Positive kernels for the spin-1 chain with Ising couplings 1/r² and short-range XX bonds

Each site n ∈ ℤ has a spin Sₙ of length 1 (ħ = 1), and

H = Σₙ Σᵣ J(r) SᶻₙSᶻₙ₊ᵣ + Σₙ [2 (SˣₙSˣₙ₊₁ + SʸₙSʸₙ₊₁)],

with J(r) = 1/r² for every r ≥ 1. Bound the ground-state energy per site, e, with no cut-off on the range.

Bounds are rounded outwards (lower ones down, upper ones up), and each term of a lower bound is rounded down. Gaps and percentages come from the printed numbers.

For a block of ℓ adjacent spins with total spin T, let Q(ℓ) = (Tᶻ)² ≥ 0. Summed over positions, it holds each pair at distance r < ℓ with weight 2(ℓ − r), and each (Sᶻₙ)² with weight ℓ. Since J = 1, 1/4, 1/9, 1/16, 1/25, 1/36, … is convex, the numbers a(ℓ) = [J(ℓ − 1) − 2J(ℓ) + J(ℓ + 1)]/2 are positive: a(4) = 47/3600, a(5) = 37/7200, a(6) ≈ 0.00243, a(7) ≈ 0.00129, …. Per site, the sum of a(ℓ)Q(ℓ) over ℓ ≥ 4 is ½G(0) (Sᶻₙ)² + Σᵣ G(r) SᶻₙSᶻₙ₊ᵣ, where G equals J for r ≥ 3 and continues inwards along a straight line, G(2) = 23/144, G(1) = 5/24 and G(0) = 37/144. G is called a positive kernel because this operator is nonnegative.

Taking that operator out of H leaves J − G = 19/24 at r = 1 and 13/144 at r = 2, the short-range terms, and the self-energy −(37/288) (Sᶻₙ)². This is the sum of the translates of

K = (19/48) (Sᶻ₁Sᶻ₂ + Sᶻ₂Sᶻ₃) + (13/144) Sᶻ₁Sᶻ₃ + Sˣ₁Sˣ₂ + Sʸ₁Sʸ₂ + Sˣ₂Sˣ₃ + Sʸ₂Sʸ₃ − (37/864) [(Sᶻ₁)² + (Sᶻ₂)² + (Sᶻ₃)²],

and so at least K's lowest level per site. The sectors of K begin at −2.7299 for total Sᶻ = 0 (7 states), −2.497 for ±1 (6), −1.265 for ±2 (3) and 217/288 ≈ 0.753 for ±3 (1). So e ≥ −2.7299.

A matrix-product state of bond dimension 24, with blocks of over 49 spins bounded piecewise by Cauchy–Schwarz, gives e ≤ −2.445. It has ⟨Q(4)⟩ = 0.66, ⟨Q(5)⟩ = 0.69, ⟨Q(6)⟩ = 0.71, ⟨Q(7)⟩ = 0.73 and ⟨Q(12)⟩ = 0.78. Its Σ a(ℓ)⟨Q(ℓ)⟩ over 4 ≤ ℓ ≤ 49 is 0.017, which is 6% of the gap from −2.445 down to −2.7299.

Using only blocks with ℓ ≥ 6 gives G(0), …, G(4) ≈ 0.1011, 0.0889, 0.0767, 0.0644, 0.0522, so J − G ≈ 0.9111, 0.1733, 0.0467, 0.0103. Sharing each remaining term unevenly among its copies on five spins gives

K = −0.2 Sᶻ₁Sᶻ₂ + 0.65555 Sᶻ₂Sᶻ₃ + 0.65555 Sᶻ₃Sᶻ₄ − 0.2 Sᶻ₄Sᶻ₅ − 0.2 Sᶻ₁Sᶻ₃ + 0.5733 Sᶻ₂Sᶻ₄ − 0.2 Sᶻ₃Sᶻ₅ + 0.02335 Sᶻ₁Sᶻ₄ + 0.02335 Sᶻ₂Sᶻ₅ + 0.0103 Sᶻ₁Sᶻ₅ + 0.6 (Sˣ₁Sˣ₂ + Sʸ₁Sʸ₂) + 0.4 (Sˣ₂Sˣ₃ + Sʸ₂Sʸ₃) + 0.4 (Sˣ₃Sˣ₄ + Sʸ₃Sʸ₄) + 0.6 (Sˣ₄Sˣ₅ + Sʸ₄Sʸ₅) − 0.3 (Sᶻ₁)² + 0.2 (Sᶻ₂)² + 0.1494 (Sᶻ₃)² + 0.2 (Sᶻ₄)² − 0.3 (Sᶻ₅)².

The lowest sectors of K begin at −2.54243 for total Sᶻ = 0, −2.525 for ±1, −2.384 for ±2 and −1.853 for ±3. So e ≥ −2.5425 − 0.0002 (rounding of the couplings) = −2.5427.

Below, couplings that fit in a cluster are bounded by minimizing over density matrices with equal left and right marginals. The longer ones are each set to their least value, −J(r), or absorbed in a kernel that equals J at those distances. It is the straight line, or an optimized one that may hold any squares of weighted sums of 25 adjacent spins. A gap is the distance to −2.445 as a fraction of |e| ≈ 2.445.

spins | ΣJ beyond the cluster | bond by bond | gap | straight line | gap | optimized | gap | its time
3 | 0.39 | −3.123 | 28% | −2.701 | 10% | −2.691 | 10% | 0.1 s
4 | 0.28 | −2.905 | 19% | −2.605 | 6.5% | −2.600 | 6.3% | 0.2 s
5 | 0.22 | −2.772 | 13% | −2.540 | 3.9% | −2.537 | 3.8% | 0.5 s

Altogether −2.537 ≤ e ≤ −2.445. The lower bound comes from the table's optimized entry for five spins, by a separate certificate that is not printed. On five spins the optimized kernel leaves a gap of 0.092, 3.6 times smaller than the 0.327 from bounding far bonds one by one. The kernels there, and the uncertified means of SᶻₙSᶻₙ₊ᵣ, are:

r | J | straight-line G | optimized G | mean with the optimized G | in the trial state
0 | – | 0.101 | 0.125 | – | –
1 | 1.0 | 0.089 | 0.118 | −0.252 | −0.247
2 | 0.25 | 0.077 | 0.101 | −0.008 | 0.017
3 | 0.11 | 0.064 | 0.080 | −0.008 | −0.019
4 | 0.063 | 0.052 | 0.058 | −0.252 | −0.002